Order of two Bloch levels at Γ in a simple cubic lattice with space group P4₁32

A particle in the infinite continuum has H = −∇² + V, with

V = 0.6 C₁ + C₂
C₁ = sin 2x sin y − sin 2x cos z + cyclic
C₂ = sin 2x cos y sin z + cyclic

Lengths are in units of a/2π and energies of (2πħ/a)²/2m, for a cube of side a. Reciprocal vectors G = (h, j, l) have integer entries, and |G|² = h² + j² + l².

At Bloch vector k = (0, 0, 0), sector A is even under (x, y, z) → (−z + π/2, y + 3π/2, x + π/2), and odd under (−x + π, −y, z + π). Sector B is odd under (−x + π, −y, z + π) and (x + 3π/2, z + π/2, −y + π/2). Bound their lowest levels, E_A and E_B, and Δ = E_B − E_A. “+ cyclic” adds the two images, under x → y → z → x, of all the terms before it in its sum.

Bounds are rounded outwards (lower ones down, upper ones up), and each term in a sum's upper bound is rounded up. Percentages and bounds on Δ come from the printed numbers.

Term by term V ≥ −(0.6×6 + 1×3) = −6.6, and subdividing the cell proves V ≥ v = −1.64.

Sector A has symmetrized waves of kinetic energy 1, 2, 3, …, of which eleven are needed.

function | kinetic energy t | mean square
f₁ = cos x + sin z | 1 | 1
f₂ = sin x sin y − cos y cos z | 2 | 1/2
f₃ = cos x sin y cos z + sin x cos y sin z | 3 | 1/4
f₄ = sin 2x cos y + sin y sin 2z | 5 | 1/2
f₅ = sin 2x sin y sin z − cos x cos y sin 2z | 6 | 1/4
f₆ = cos 2x sin 2y + sin 2y cos 2z | 8 | 1/2
f₇ = sin 2x sin 2y cos z + sin x sin 2y sin 2z | 9 | 1/4
f₈ = cos 2x sin y sin 2z − sin 2x cos y cos 2z | 9 | 1/4
f₉ = sin 3x sin y + cos y cos 3z | 10 | 1/2
f₁₀ = sin 3x cos z + sin x cos 3z | 10 | 1/2
f₁₁ = sin 3x cos y sin z − cos x sin y cos 3z | 11 | 1/4

C₁f₁ = (1/2) f₂ + f₅ − (1/2) f₆ + (1/2) f₉ − (1/2) f₁₀
C₂f₁ = (1/2) f₃ + (1/2) f₄ + (1/2) f₇ + (1/2) f₈ + (1/2) f₁₁
Vf₁ = 0.3 f₂ + 0.5 f₃ + 0.5 f₄ + 0.6 f₅ − 0.3 f₆ + 0.5 f₇ + 0.5 f₈ + 0.3 f₉ − 0.3 f₁₀ + 0.5 f₁₁

So f₁ has energy θ = 1, and squared couplings (after normalization) w₂ = 0.3²/2 = 0.045, w₃ = 0.5²/4 = 0.0625, w₄ = 0.5²/2 = 0.125, w₅ = 0.6²/4 = 0.09, w₆ = 0.3²/2 = 0.045, w₇ = 0.5²/4 = 0.0625, w₈ = 0.5²/4 = 0.0625, w₉ = 0.3²/2 = 0.045, w₁₀ = 0.3²/2 = 0.045 and w₁₁ = 0.5²/4 = 0.0625. W = V − v is nonnegative with mean 1.64 in f₁, so Cauchy–Schwarz gives W ≥ |Wf₁⟩⟨Wf₁|/⟨f₁, Wf₁⟩ (Aronszajn). This rank-one term lifts the lowest level of −∇² + v from −0.64 to at least E, for any E between that and the next level, 0.36, at which Σ w/(t + v − E) ≤ 1.64²/(E + 0.64) − 1.64. At E = 0.31 the left side is 0.045/0.05 + 0.0625/1.05 + 0.125/3.05 + 0.09/4.05 + 0.045/6.05 + 0.125/7.05 + 0.09/8.05 + 0.0625/9.05 ≤ 0.900 + 0.060 + 0.041 + 0.023 + 0.008 + 0.018 + 0.012 + 0.007 = 1.069 and the right is at least 1.191, so E_A ≥ 0.31. V averages −0.25 in f₂, so f₁ + u f₂ has energy (1 + 0.3 u + 0.875 u²)/(1 + 0.5 u²), and u = −0.37 gives E_A ≤ 0.95.

Sector B starts at t = 1, 2, 2, …, of which 15 are needed.

function | t | mean square
g₁ = sin y − cos z | 1 | 1
g₂ = cos x cos y + sin x sin z | 2 | 1/2
g₃ = cos y sin z | 2 | 1/4
g₄ = cos x sin y sin z − sin x cos y cos z | 3 | 1/4
g₅ = sin 2x | 4 | 1/2
g₆ = sin x sin 2y − cos x sin 2z | 5 | 1/2
g₇ = sin 2x sin y cos z | 6 | 1/8
g₈ = cos x sin 2y cos z + sin x sin y sin 2z | 6 | 1/4
g₉ = sin 2x cos 2y − sin 2x cos 2z | 8 | 1/2
g₁₀ = sin 2y sin 2z | 8 | 1/4
g₁₁ = sin 2x sin 2y sin z − sin 2x cos y sin 2z | 9 | 1/4
g₁₂ = cos x cos 2y sin 2z + sin x sin 2y cos 2z | 9 | 1/4
g₁₃ = cos x cos 3y − sin x sin 3z | 10 | 1/2
g₁₄ = cos 3y sin z − cos y sin 3z | 10 | 1/2
g₁₅ = sin x cos 3y cos z + cos x sin y sin 3z | 11 | 1/4

C₁g₁ = −(1/2) g₂ + g₃ + g₅ − 2 g₇ + g₈ − (1/2) g₉ − g₁₀ + (1/2) g₁₃ − (1/2) g₁₄
C₂g₁ = −(1/2) g₄ − (1/2) g₆ + (1/2) g₁₁ − (1/2) g₁₂ − (1/2) g₁₅
Vg₁ = −0.3 g₂ + 0.6 g₃ − 0.5 g₄ + 0.6 g₅ − 0.5 g₆ − 1.2 g₇ + 0.6 g₈ − 0.3 g₉ − 0.6 g₁₀ + 0.5 g₁₁ − 0.5 g₁₂ + 0.3 g₁₃ − 0.3 g₁₄ − 0.5 g₁₅

Here θ = 1, and w₂ = 0.3²/2 = 0.045, w₃ = 0.6²/4 = 0.09, w₄ = 0.5²/4 = 0.0625, w₅ = 0.6²/2 = 0.18, w₆ = 0.5²/2 = 0.125, w₇ = 1.2²/8 = 0.18, w₈ = 0.6²/4 = 0.09, w₉ = 0.3²/2 = 0.045, w₁₀ = 0.6²/4 = 0.09, w₁₁ = 0.5²/4 = 0.0625, w₁₂ = 0.5²/4 = 0.0625, w₁₃ = 0.3²/2 = 0.045, w₁₄ = 0.3²/2 = 0.045 and w₁₅ = 0.5²/4 = 0.0625. Now W has mean 1.64, and E = 0.23 lies between −0.64 and 0.36. The sum is 0.135/0.13 + 0.0625/1.13 + 0.18/2.13 + 0.125/3.13 + 0.27/4.13 + 0.135/6.13 + 0.125/7.13 + 0.09/8.13 + 0.0625/9.13 ≤ 1.039 + 0.056 + 0.085 + 0.040 + 0.066 + 0.023 + 0.018 + 0.012 + 0.007 = 1.346, against 1.64²/0.87 − 1.64 ≥ 1.451, so E_B ≥ 0.23. V averages 0 in g₃, so g₁ + u g₃ has energy (1 + 0.3 u + 0.5 u²)/(1 + 0.25 u²), and u = −0.55 gives E_B ≤ 0.92.

So far −0.72 ≤ Δ ≤ 0.61, which leaves the order open. Now let P project on a sector's n functions of least kinetic energy, listed above or not. Ritz's upper bound ignores the rest. Schur's lower bound keeps the couplings to them, but lowers V to −1.64 among them. Aronszajn's lowers W = V + 1.64 ≥ 0 to WP(PWP)⁻¹PW, and also bounds the second level, which Temple's inequality needs.

sector | n | Ritz (upper) | Schur | Aronszajn | Temple | (upper − best lower)/splitting | time
A | 1 | 1.00 | 0.27 | 0.31 | no bound | 919% | 4 ms
A | 3 | 0.92 | 0.80 | 0.80 | 0.18 | 160% | 5 ms
A | 9 | 0.878 | 0.822 | 0.825 | 0.419 | 71% | 5 ms
A | 20 | 0.8371 | 0.8352 | 0.8353 | 0.8142 | 2.4% | 7 ms
A | 44 | 0.83568 | 0.83550 | 0.83550 | 0.83177 | 0.24% | 16 ms
A | 98 | 0.83551946 | 0.83551885 | 0.83551885 | 0.83549650 | 0.00081% | 38 ms
B | 1 | 1.00 | 0.12 | 0.23 | no bound | 1025% | 4 ms
B | 3 | 0.89 | 0.62 | 0.68 | −1.44 | 280% | 4 ms
B | 8 | 0.832 | 0.729 | 0.738 | 0.252 | 125% | 5 ms
B | 20 | 0.7675 | 0.7591 | 0.7593 | 0.6873 | 11% | 7 ms
B | 44 | 0.76061 | 0.76040 | 0.76040 | 0.75675 | 0.28% | 18 ms
B | 102 | 0.7604270 | 0.7604256 | 0.7604257 | 0.7603850 | 0.0017% | 34 ms

Hence −0.07509376 ≤ Δ ≤ −0.07509185, and B is lower. Among all the levels at this k (uncertified), E_A is shared by bands 5 to 7 and E_B is shared by bands 2 to 4.

First-order perturbation theory gives Δ = 0, missing the splitting. Second order gives 1 − 0.045/1 − 0.0625/2 − 0.125/4 − 0.09/5 − 0.045/7 − 0.125/8 − 0.09/9 − 0.0625/10 ≈ 0.836196 for A, which is provably too high, by about 0.90% of |Δ|. For B it gives 1 − 0.135/1 − 0.0625/2 − 0.18/3 − 0.125/4 − 0.27/5 − 0.135/7 − 0.125/8 − 0.09/9 − 0.0625/10 ≈ 0.637339, which is provably too low, by about 164% of |Δ|.

Against E_B ≈ 0.7604, at n = 8 the Ritz value, 0.8316, is 0.0712 too high and the Schur bound, 0.7295, is 0.0309 too low. The omitted part of the state has mean kinetic energy 7.4 and mean potential 0.4 (uncertified), where the bound assumes −1.64. Giving every omitted function the least of their kinetic energies, 6, makes the Schur bound 0.6825, which multiplies its error by 2.5. Using the floor −6.6 instead makes the Schur bound −0.8074, which multiplies its error by 51.